Is XeH₂ linear or bent?

Let ρ be the departure of the H–Xe–H angle of XeH₂ from 180°, in radians, and model the bend as motion in a whole plane with radius ρ. In cm⁻¹,

H = −9.43∇² + V, V = 17075ρ² − 11108ρ⁴ + 2970ρ⁶.

V (with its sixth-order term set by hand, so that it rises far out) was fitted to CCSD(T)/def2-TZVPP energies along a relaxed scan to ρ = 0.8 (rms error 30 cm⁻¹), and K = 9.43 comes from the mass-weighted length of that path's inner part; the rounded numbers define H. Its levels E(n, ℓ) have n radial nodes and angular momentum ℓ. Bound γ = 1 − 4[E(0,1) − E(0,0)]/[E(1,0) − E(0,0)], which is −1 for a harmonic linear molecule and +1 for a rigidly bent one. All claims are about this model, not about experiment.

Bounds, including derived ones, are rounded outwards (lower ones down, upper ones up). Slacks come from the printed numbers.

V is lowest at 180°, with harmonic quantum 2√(9.43·17075) = 802.5. Put t = ρ². The uncertainty relation in sector ℓ is ⟨−∇²⟩⟨t⟩ ≥ (ℓ + 1)², so a line under V(t) gives a bound. V exceeds its tangent at t = b by (−11108 + 5940b + 2970t)(t − b)², which is nonnegative only for b ≥ 1.87. For ℓ = 0, b = 1.87004 gives −0.13 + 2√(9.43·6688.9033), so E(0,0) ≥ 502. For ℓ = 1, b = 1.8701 gives −1.38 + 4√(9.43·6689.5698), so E(0,1) ≥ 1003. For ℓ = 2, b = 1.8701 gives −1.38 + 6√(9.43·6689.5698), so E(0,2) ≥ 1505.

From above, the radial function ρ^p exp(−kt) has ⟨tʲ⟩ = (p + 1)…(p + j)/(2k)ʲ and kinetic energy 2Kk(1 + ℓ²/p), or 2Kk at ℓ = 0. For ℓ = 0, p = 0 and k = 20.6 give kinetic energy 388.5160 and ⟨V⟩ = 414.4417 − 13.0879 + 0.2548, so E(0,0) ≤ 790.125. For ℓ = 1, p = 1 and k = 20.3 give kinetic energy 765.716 and ⟨V⟩ = 841.133 − 40.433 + 1.065, so E(0,1) ≤ 1567.49. For ℓ = 2, p = 2 and k = 19.9 give kinetic energy 1125.942 and ⟨V⟩ = 1287.060 − 84.149 + 2.827, so E(0,2) ≤ 2331.68.

Barta's bound, the least local energy Hψ/ψ of a nodeless radial function, can follow the shape of V. The function exp(−1.61t)(1 + 0.439t)^(−44) has local energy

(789.329 + 610.827t + 2779.77t² − 3510.96t³ + 466.915t⁴ + 572.381t⁵)/(1 + 0.439t)²,

which dips to 788.68 at t = 0.016 and 792.60 at t = 1.2. The table gives its minimum, checked by Sturm's theorem, and each bound's slack, which is its distance to the opposite bound in the last row of the final table, relative to the zero-point energy 790.1.

ℓ | Barta's function | bound | slack | slack of the tangent | slack from above
0 | exp(−1.61t)(1 + 0.439t)^(−44) | 788.6 | 0.19% | 36% | 0.0065%
1 | ρ exp(−6.6t)(1 + 0.797t)^(−18) | 1560.3 | 0.89% | 71% | 0.022%
2 | ρ² exp(−0.06t)(1 + 0.412t)^(−50) | 2328.3 | 0.39% | 105% | 0.043%

E(1,0) has a node, so Barta's bound does not reach it. Write V = −9486.4 + 11324.2ρ² + (1960 + 2970ρ²)(ρ² − 2.2)², and replace the square of R = ρ² − 2.2 by RPR ≤ R², where P projects on N states of the oscillator in front (and likewise for ρR, with ρ times those states), as Bazley and Fox do. That lowers every level and leaves a finite matrix. With Ritz values from above, in N + 2 states:

N | E(0,0) | E(0,1) | E(0,2) | E(1,0) | γ | time
2 | [−5556, 791] | [−4946, 1568] | [−4333, 2332] | [−4910, 2319] | no bound | 10 ms
4 | [−2523, 791] | [−1934, 1568] | [−1342, 2332] | [−2263, 2319] | no bound | 10 ms
6 | [213, 791] | [827, 1568] | [1434, 2332] | [529, 2319] | no bound | 20 ms
8 | [790.07371, 790.07372] | [1567.3195, 1567.3196] | [2331.3420, 2331.3421] | [2318.4564, 2318.4565] | [−1.03417, −1.03416] | 20 ms

So in this model XeH₂ is close to the linear limit. E(1,0) − E(0,2), which is zero for an oscillator, lies in [−12.886, −12.885].

Gaps and ratios use the printed bounds unless stated. Intermediate decimals and uncertified values are each rounded from full precision. The verdict uses the row N = 8.